Moment hierarchy for the spin-3/2 Heisenberg model on the triakis triangular lattice, J = (1, −0.5)

Spins 3/2 sit on the infinite triakis triangular lattice (the dual of the tiling 3.12²). Its 2D cell has three sites (A, B1, B2), and A(1,0) is A shifted by (1,0) cells. Each cell's nine bonds form two symmetry classes:
class 1, J₁ = 1: A–A(1,0), A–A(0,1), A–A(1,−1) (making a connected net)
class 2, J₂ = −0.5: A–B1, A–B1(1,0), A–B1(0,1), A–B2, A–B2(−1,0), A–B2(0,−1) (making a connected net)
H = Σ J Sᵢ·Sⱼ counts each bond once, with ħ = 1. Bound the ground-state energy per site, e.

Bounds and proved ranges are rounded outwards (lower ends down, upper ends up), and a tiny safety margin can shift even round values. Gaps and percentages come from the printed numbers.

Let c₁, c₂ be the means of ⟨S·S⟩ over each class. Then e = c₁ − c₂. Squares give a first bound. Their four-spin terms cancel by S×S = iS, and an unbonded pair is given its extreme S·S.
Let S be B1's spin, and L₂ the sum over A, A(−1,0), A(0,−1). For U = S − 1.5 L₂ + iS×L₂ and V = −1.5 + S·L₂,
  0 ≤ U†·U + V² = 6 − 12S·L₂ + 6L₂².
On average S·L₂ = 3c₂ and L₂² = 11.25 + 6c₁, so 36c₁ − 36c₂ ≥ −73.5.
Multiplying by 1/36 gives e ≥ −2.0417.

Any state bounds e from above. These repeat a unit along the given cell vectors, perhaps with commuting or disjoint gates on top, so that interval arithmetic can evaluate them on the infinite lattice.
optimized unit | repeated by | e ≤
six unentangled spins | (1,0) (1,−2) | −1.5 + 10⁻⁶
six spins with 18 commuting gates exp(−iθSᶻSᶻ), one a bond, in local axes | (1,0) (1,−2) | −1.6657
one 8-site and four 1-site clusters | (2,0) (0,2) | −1.6090
one 8-site and four 1-site clusters joined by two 2-site gates | (2,0) (0,2) | −1.6472

The matrix ⟨P†Q⟩ over any list of operators is positive semidefinite in every state. A ground state averaged over symmetries keeps its energy, so entries can be equated under translations and 12 point operations, and many vanish or coincide by spin symmetries and time reversal. Optimizing over the remaining entries, or moments, is a semidefinite program, whose dual certificate is verified in interval arithmetic. Lists are centred on A and B1, with 1 included, and reach is the sum of an operator's sites' distances from the centre, in bonds. For example, with A, A(1,0), B1 as sites 0 to 2, the matrix's real part, summed over components, includes
P \ Q | S₀ | S₁ | S₂ | iS₀×S₁ | iS₀×S₂
S₀ | 15/4 | c₁ | c₂ | −c₁ | −c₂
S₁ | c₁ | 15/4 | ⟨S₁·S₂⟩ | c₁ | 0
S₂ | c₂ | ⟨S₁·S₂⟩ | 15/4 | 0 | c₂
iS₀×S₁ | −c₁ | c₁ | 0 | 225/16 − c₁ − ⟨(S₀·S₁)²⟩ | (15/4)⟨S₁·S₂⟩ − Re⟨(S₀·S₁)(S₀·S₂)⟩
iS₀×S₂ | −c₂ | 0 | c₂ | (15/4)⟨S₁·S₂⟩ − Re⟨(S₀·S₁)(S₀·S₂)⟩ | 225/16 − c₂ − ⟨(S₀·S₂)²⟩

rung | operators added (how many at each centre) | moments | e ≥ | relative gap to −1.6657 | uncertified c₁, c₂ | seconds
1 | Sᵢ to reach 1 (13+4) | 9 | −2.5001 | 50% | −1.25, 1.25 | <0.1
2 | Sᵢ to reach 3 (91+64) | 65 | −2.5001 | 50% | −1.25, 1.25 | <0.1
3 | Sᵢ·Sⱼ on bonds to reach 3 (72+33) | 163 | −2.5001 | 50% | −1.25, 1.25 | 0.2
4 | Sᵢ×Sⱼ on bonds to reach 3 (72+33) | 329 | −1.8828 | 13% | −1.04, 0.85 | 0.6
5 | rank-2 SᵢSⱼ on bonds to reach 3 (72+33) | 329 | −1.8828 | 13% | −1.04, 0.85 | 0.8
6 | products of spins two steps apart to reach 2 (234+63) | 1204 | −1.8322 | 10% | −0.98, 0.85 | 5
7 | Sᵢ to reach 5 (241+196); Sᵢ·Sⱼ on bonds to reach 7 (354+261); Sᵢ×Sⱼ on bonds to reach 5 (186+120); rank-2 SᵢSⱼ on bonds to reach 5 (186+120) | 3873 | −1.8207 | 9.3% | −0.96, 0.86 | 79
Rank 2 is the symmetric traceless part of the tensor product, and pairs two steps apart get all three products. Three-spin products live on connected triples, as Sᵢ(Sⱼ·Sₖ) and Sᵢ·(Sⱼ×Sₖ). Here and below, a list inherits the bound of any list that it contains, where that is higher than its own solve gave.

Starting from rung 6's −1.8322, each group of operators is either dropped or extended by one shell, and the extensions' gains were used to choose rung 7:
operators | e ≥ if dropped | next reach (how many) | moments | e ≥ if extended
Sᵢ | −2.3362 | 4 (157+121) | 1250 | −1.8240
Sᵢ·Sⱼ on bonds | −2.1554 | 4 (114+63) | 1424 | −1.8322
Sᵢ×Sⱼ on bonds | −2.1676 | 4 (114+63) | 1637 | −1.8315
rank-2 SᵢSⱼ on bonds | −1.8322 | 4 (114+63) | 1857 | −1.8322
products of spins two steps apart | −1.8828 | not run | – | –
three-spin products | absent | 2 (264+12) | 2204 | −1.8237
Dropping Sᵢ costs most, 0.504 or 303% of that rung's gap. Of the extensions that were run, that of three-spin products gains most, 0.0085 or 5.1% of that rung's gap.

Rung 7 raises the −2.0417 worked out above to −1.8207, with a separate certificate that isn't printed. So −1.8207 ≤ e ≤ −1.6657, which is 0.1657 to 0.3207 below the unentangled state's −1.5. Minimizing and maximizing a mean under rung 6 and e ≤ −1.6657 bounds it too.
symmetry-averaged mean | rung 7, uncertified | best trial state | proved range
c₁ | −0.960 | −0.886 | −1.281 to −0.426
c₂ | 0.860 | 0.780 | 0.385 to 1.240
S·S on A–B1(1,1) (2 steps) | −1.158 | not run | −2.428 to 0.984
S·S on A–B1(−1,0) (2 steps) | −0.180 | not run | −1.133 to 1.095
S·S on A–B1(2,1) (3 steps) | 0.249 | not run | −1.126 to 1.595
S·S on A–B1(−1,−1) (3 steps) | −0.299 | not run | ≥ −2.721
S·S on A–B1(2,2) (4 steps) | −0.265 | not run | not run

At other values of J₂, rung 6 and a state with commuting gates, its repeating unit and angles chosen afresh for each row, give these bounds, beside the rung's uncertified means:
J₂ | e ≥ | e ≤ | relative gap | c₁ | c₂ | S·S on A–B1(1,1)
−1.1 | −3.1811 | −2.9868 | 6.5% | −0.07 | 1.41 | 0.02
−0.9 | −2.6582 | −2.4305 | 9.4% | −0.48 | 1.21 | −0.51
−0.7 | −2.2104 | −1.9966 | 11% | −0.76 | 1.03 | −0.92
−0.3 | −1.5382 | −1.4011 | 9.8% | −1.18 | 0.60 | −0.95
−0.1 | −1.3695 | −1.2689 | 7.9% | −1.32 | 0.23 | −0.42
0.3 | −1.5538 | −1.4176 | 9.6% | −1.15 | −0.68 | 0.81